Density-matrix bounds for nitromethane (CH₃NO₂) as the C–N bond stretches, (8e, 8o)

The model geometry is Cs, with these bond lengths in Å: C–N 1.49; each N–O 1.21; C–H1, C–H3 1.09; C–H2 1.09. Angles: O1–N–C 117°, H2–C–N 107°, H1–C–N 108°. Dihedrals: H2–C–N–O1 −89°, H1–C–N–O1 30°, H3–C–N–O1 152°. From there C–N is set to r = 1.3, 1.49, 1.8, 2.2, 2.5, 3 and 3.7 Å, the pieces moving rigidly. At each point H is the Coulomb Hamiltonian of 8 electrons in the 8 natural orbitals of a ¹A′ CASSCF/cc-pVDZ solution, with 12 inner orbitals (8 a′, 4 a″) kept full. This finite model is defined by its integrals in double precision, and its lower bounds say nothing about the continuum.

Orbitals at 1.49 Å (Cs labels; main atomic weights):
1 (a′): σ(C–N, C–H); H1/H3 1s 35%, C 2s 31%, C 2p 23%
2 (a″): σ(C–H1, C–H3); C 2p 57%, H1/H3 1s 42%
3 (a′): σ(C–N); C 2p 41%, N 2p 34%
4 (a″): nonbonding; O 2p 99%
5 (a′): π*(N–O); O 2p 55%, N 2p 40%
6 (a′): σ*(C–N); C 2p 32%, C 2s 23%, N 2p 20%
7 (a″): σ*(C–H1, C–H3); H1/H3 1s 55%, C 2p 38%
8 (a′): σ*(C–H1, C–H3); H1/H3 1s 46%, C 2p 31%

E(r) is H's lowest singlet eigenvalue, in millihartree (mEh) from −243.674 hartree. The correlation energy will mean its depth below the restricted Hartree–Fock solution of H that is reached from Φ, the closed-shell determinant of these orbitals with most weight in that state. How do the lower bounds hold up along this path, and do MP2 or coupled cluster fall below them?

Energy bounds are rounded outwards (lower ones down, upper ones up), and MP2, CCSD and CCSD(T) energies towards E. The bounds' gaps, and the percentages that follow, come from the printed numbers.

⟨H⟩ is linear in the one- and two-electron density matrices (the moments), so its minimum under conditions that every state obeys is a lower bound, here certified in interval arithmetic. The minimizing moments are called the optimum. With annihilators a, occupations n = a†a and their total N, ⟨B†B⟩ ≥ 0 for any linear combination B of monomials aa (D), a†a† (Q) or a†a (G). For aaa (T1) or a†aa (T2), the three-electron terms cancel in ⟨B†B + BB†⟩ ≥ 0. The moments are spin-invariant, and obey the sum rules ⟨X(N − 8)⟩ = ⟨XS_z⟩ = 0 for X = 1 or a†a.

Full CI gives the trial state Ψ (¹A′), which is numerically exact, so the gaps below are the lower bounds' own slack.
r | natural occupations | weight of Φ | correlation energy | E ≤
1.3 Å | 1.99 1.98 1.98 1.88 0.12 0.02 0.02 0.01 | 0.92 | 99.4 | −74.946
1.49 Å | 1.98 1.98 1.98 1.87 0.13 0.02 0.02 0.02 | 0.91 | 106 | −106.759
1.8 Å | 1.98 1.98 1.95 1.88 0.12 0.05 0.02 0.02 | 0.90 | 116 | −80.348
2.2 Å | 1.98 1.98 1.89 1.85 0.15 0.11 0.02 0.02 | 0.85 | 132 | −28.795
2.5 Å | 1.98 1.98 1.89 1.69 0.31 0.11 0.02 0.02 | 0.79 | 151 | −2.910
3 Å | 1.98 1.98 1.90 1.39 0.61 0.10 0.02 0.02 | 0.65 | 191 | 15.887
3.7 Å | 1.98 1.98 1.90 1.13 0.87 0.10 0.02 0.02 | 0.53 | 238 | 21.650

Lower bounds, with each gap as a share of the correlation energy:
r | DQ | DQG | DQG+T1 | DQG+T1+T2
1.3 Å | −302 (228%) | −81.07 (6.2%) | −76.298 (1.4%) | −75.036 (0.091%)
1.49 Å | −500 (371%) | −112.99 (5.9%) | −108.118 (1.3%) | −106.859 (0.094%)
1.8 Å | −748 (576%) | −86.88 (5.6%) | −81.910 (1.3%) | −80.468 (0.10%)
2.2 Å | −945 (694%) | −36.38 (5.7%) | −30.652 (1.4%) | −28.936 (0.11%)
2.5 Å | −1042 (688%) | −10.98 (5.3%) | −4.733 (1.2%) | −3.044 (0.089%)
3 Å | −1159 (615%) | 8.58 (3.8%) | 14.454 (0.75%) | 15.790 (0.051%)
3.7 Å | −1329 (568%) | 15.22 (2.7%) | 20.734 (0.38%) | 21.588 (0.026%)
mean seconds | 0.2 | 0.4 | 0.8 | 6.7

Next is the DQG optimum, uncertified. An eigenvalue is the least value of a condition's mean square over B with coefficients of norm 1 (– if above −10⁻⁵).
r | DQG gap | largest difference from Ψ's occupations | T1 eigenvalue | T2 eigenvalue | gap closed by T1
1.3 Å | 6.124 | 0.0029 | −0.0055 | −0.013 | 78%
1.49 Å | 6.231 | 0.0034 | −0.0061 | −0.013 | 78%
1.8 Å | 6.532 | 0.0042 | −0.0060 | −0.012 | 76%
2.2 Å | 7.585 | 0.0087 | −0.0080 | −0.017 | 76%
2.5 Å | 8.07 | 0.0051 | −0.011 | −0.023 | 77%
3 Å | 7.307 | 0.012 | −0.011 | −0.020 | 80%
3.7 Å | 6.43 | 0.0071 | −0.012 | −0.020 | 86%

At 1.49 Å, Ψ has the leading weights |22220000⟩ 0.909, |22202000⟩ 0.061, |22020200⟩ 0.0053 (digits are occupations of that point's natural orbitals, in order). The DQG optimum violates T2, for example on orbitals 3 [σ(C–N)], 4 [nonbonding], 6 [σ*(C–N)] and 8 [σ*(C–H1, C–H3)]. Take B₁ = a†₄↓a₈↑a₃↑ and B₂ = a†₄↓a₆↑a₃↑ (braces are anticommutators).
rounded mean of | Ψ | DQG
{B₁†, B₁} = n₃↑(1−n₄↓)n₈↑ + (1−n₃↑)n₄↓(1−n₈↑) = n₄↓ − n₃↑n₄↓ + n₃↑n₈↑ − n₄↓n₈↑ | 0.0079 | 0.0071
{B₂†, B₂} = n₃↑(1−n₄↓)n₆↑ + (1−n₃↑)n₄↓(1−n₆↑) | 0.0036 | −0.0009
{B₁†, B₂} = [n₃↑(1−n₄↓) − (1−n₃↑)n₄↓]a†₈↑a₆↑ = (n₃↑ − n₄↓)a†₈↑a₆↑ | −0.0033 | −0.0053
The last column's −0.0009 for B₂ is already impossible, and the cross term makes it worse. For B = B₁ + 2B₂, ⟨B†B + BB†⟩ = 0.0071 − 4×0.0009 − 4×0.0053 = −0.0177, against 0.0091 in Ψ. Alone, this 2×2 block gives E ≥ −112.94, closing 0.8% of the gap.

That optimum also violates T1, for example on orbitals 2 [σ(C–H1, C–H3)], 4 [nonbonding] and 7 [σ*(C–H1, C–H3)]. For B = a₇↑a₄↑a₂↑, {B†, B} = n₂↑n₄↑n₇↑ + (1−n₂↑)(1−n₄↑)(1−n₇↑) = 1 − n₂↑ − n₄↑ − n₇↑ + n₂↑n₄↑ + n₂↑n₇↑ + n₄↑n₇↑ has the mean 0.002 in Ψ, but −0.002 in that optimum. Alone, this inequality gains next to nothing.

At 2.5 Å, where the DQG gap is largest in mEh, Ψ has the leading weights |22220000⟩ 0.786, |22202000⟩ 0.140, |22020200⟩ 0.044. The DQG optimum violates T2, for example on orbitals 3 [nonbonding], 5 [σ*(C–N)] and 6 [π*(N–O)]. For B = a†₅↓a₆↑a₃↑, {B†, B} = n₃↑(1−n₅↓)n₆↑ + (1−n₃↑)n₅↓(1−n₆↑) = n₅↓ − n₃↑n₅↓ + n₃↑n₆↑ − n₅↓n₆↑ has the rounded mean 0.000 in Ψ, but −0.011 in that optimum. Alone, this inequality gives E ≥ −9.42, closing 19% of the gap.

That optimum also violates T1, for example on orbitals 3 [nonbonding], 4 [σ(C–N)] and 6 [π*(N–O)]. For B = a₆↑a₄↓a₃↑, {B†, B} = n₃↑n₄↓n₆↑ + (1−n₃↑)(1−n₄↓)(1−n₆↑) = 1 − n₃↑ − n₄↓ − n₆↑ + n₃↑n₄↓ + n₃↑n₆↑ + n₄↓n₆↑ has the rounded mean 0.000 in Ψ, but −0.011 in that optimum. Alone, this inequality gives E ≥ −9.52, closing 18% of the gap.

At 3.7 Å, Ψ has the leading weights |22220000⟩ 0.528, |22202000⟩ 0.405, |22020200⟩ 0.027. The DQG optimum violates T1, for example on orbitals 3 [nonbonding], 4 [σ(C–N)] and 6 [π*(N–O)]. For B = a₆↓a₄↑a₃↑, {B†, B} = n₃↑n₄↑n₆↓ + (1−n₃↑)(1−n₄↑)(1−n₆↓) = 1 − n₃↑ − n₄↑ − n₆↓ + n₃↑n₄↑ + n₃↑n₆↓ + n₄↑n₆↓ has the rounded mean 0.000 in Ψ, but −0.005 in that optimum. Alone, this inequality, the better of two tried, gives E ≥ 15.39, closing 2.6% of the gap.

MP2, CCSD (iterated from the CISD amplitudes) and CCSD(T) are floating-point values for the same H, on the restricted Hartree–Fock solution that Φ relaxes to. A value below a lower bound is marked with the first rung that shows it. Unmarked values lie above E.
r | HOMO–LUMO gap (hartree) | MP2 | CCSD | CCSD(T)
1.3 Å | 0.60 | −41.8 | −74.59 | −74.851
1.49 Å | 0.61 | −70.9 | −106.30 | −106.639
1.8 Å | 0.62 | −40.1 | −79.66 | −80.187
2.2 Å | 0.52 | 20.4 | −27.63 | −28.660
2.5 Å | 0.40 | 57.2 | −1.36 | −3.15 < DQG+T1+T2
3 Å | 0.27 | 95.9 | 17.53 | 13.8 < DQG+T1
3.7 Å | 0.18 | 108.3 | 22.81 | 16.1 < DQG+T1
CCSD(T) is below this H's exact energy at 2.5 Å, 3 Å and 3.7 Å, at 3.7 Å by at least 21.588 − 16.1 = 5.488 mEh (2.3% of the correlation energy).

One point's lower bound and another's upper bound enclose E(3.7 Å) − E(1.49 Å), which the trial energies put at 128.409.
conditions | at least | at most | width over that
DQG | 15.22 − (−106.759) = 121.979 | 21.650 − (−112.99) = 134.64 | 9.9%
DQG+T1 | 20.734 − (−106.759) = 127.493 | 21.650 − (−108.118) = 129.768 | 1.8%
DQG+T1+T2 | 21.588 − (−106.759) = 128.347 | 21.650 − (−106.859) = 128.509 | 0.13%
DQG proves that 1.49 Å is the lowest of these points in this orbital space, whereas DQ cannot rule out 1.3 Å, 1.8 Å, 2.2 Å, 2.5 Å, 3 Å or 3.7 Å.